Five charged spinless bosons on a sphere

Five charged spinless bosons move on a continuous sphere of radius R = 0.3 bohr. In units of R and ħ²/mR², and with angular momenta l, H = Σ½lᵢ² + ΣV over ten pairs, with V = 0.3/r along the chord r. E is the lowest level of symmetry P°.

Bounds are rounded outwards (lower ones down, upper ones up); a tiny safety margin can shift even round values. Gaps come from the printed numbers.

Shells l = 0, 1, 2, 3, … have energies 0, 1, 3, 6, … This symmetry first occurs in the configuration s⁴p, and has 1, 1, 1, 1, 2, 2, 1, … multiplets at kinetic energies 1, 3, 4, 5, 6, 7, 8, … So r ≤ 2 gives E ≥ 1 + 10 × 0.15 = 2.5.

In Legendre polynomials 1/r = ΣPₖ and r = 4/3 − (4/5)P₁ − (4/21)P₂ − … By exchange symmetry and angular momentum J, that state and the first of some other symmetries have these numbers of pairs.
pair | J | ⟨1/r⟩ = ⟨P₀⟩ + ⟨P₁⟩ + … | ⟨r⟩ | P° | Sᵉ | Dᵉ | F°
s², symmetric | 0 | 1 | 4/3 | 6 | 10 | 3 | 1
sp, symmetric | 1 | 1 + 1/3 = 4/3 | 16/15 | 4 | 0 | 6 | 6
p², symmetric | 2 | 1 + 0 + 1/25 = 26/25 | 232/175 | 0 | 0 | 1 | 3
For P°, first order is 1 + 0.3 × (6.0000 + 5.3333), so E ≤ 4.401. Bazley's V ≥ Π(ΠV⁻¹Π)⁻¹Π, with Π projecting on this configuration, puts 1/⟨r⟩ for ⟨1/r⟩, giving 1 + 0.3 × (4.5000 + 3.7500) ≈ 3.475, but the untouched levels start at 3, so only that much is proved.

Projecting V + c on all products under a kinetic cut leaves the others above cut − 10c. For example 1/(V + 1.9) ≈ 0.460 − 0.0489P₁ − 0.0388P₂ − 0.0320P₃ − … Against Rayleigh–Ritz there, relative to the Coulomb shift 3.20:
cut | multiplets | c | lower | upper | gap | time
4 | 2 | 0 | 3.627 | 4.282 | 20% | 10 ms
7 | 6 | 0.2 | 3.871 | 4.232 | 11% | 40 ms
10 | 14 | 0.5 | 3.993 | 4.210 | 6.8% | 0.096 s
14 | 30 | 0.9 | 4.034 | 4.205 | 5.3% | 0.28 s
19 | 70 | 1.4 | 4.069 | 4.200 | 4.1% | 0.68 s
24 | 141 | 1.9 | 4.086 | 4.198 | 3.5% | 4.7 s (with set-up for all rows)
At the last cut c = 0 would give 4.004. Altogether 4.086 ≤ E ≤ 4.198. In the trial state's main configurations, the projected (and trial) state has weight 0.952 (0.943) in s⁴p, 0.035 (0.040) in s²p³, 0.010 (0.012) in s³pd, 0.001 (0.001) in s²pd² and 0.001 (0.001) in s³df, and its pairs average P₁ ≈ 0.052 (0.046), P₂ ≈ −0.019 (−0.022) and P₃ ≈ −0.006 (−0.008).

The same method encloses those other symmetries' lowest levels.
symmetry | first in | first order | lowest level | against E
Sᵉ | s⁵ | 0 + 0.3 × (10.0000) ≈ 3.000 | [2.777, 2.855] | 1.231 to 1.421 below
Dᵉ | s³p² | 2 + 0.3 × (3.0000 + 8.0000 + 1.0400) ≈ 5.612 | [5.18, 5.32] | 0.982 to 1.234 above
F° | s²p³ | 3 + 0.3 × (1.0000 + 8.0000 + 3.1200) ≈ 6.636 | [6.17, 6.31] | 1.972 to 2.224 above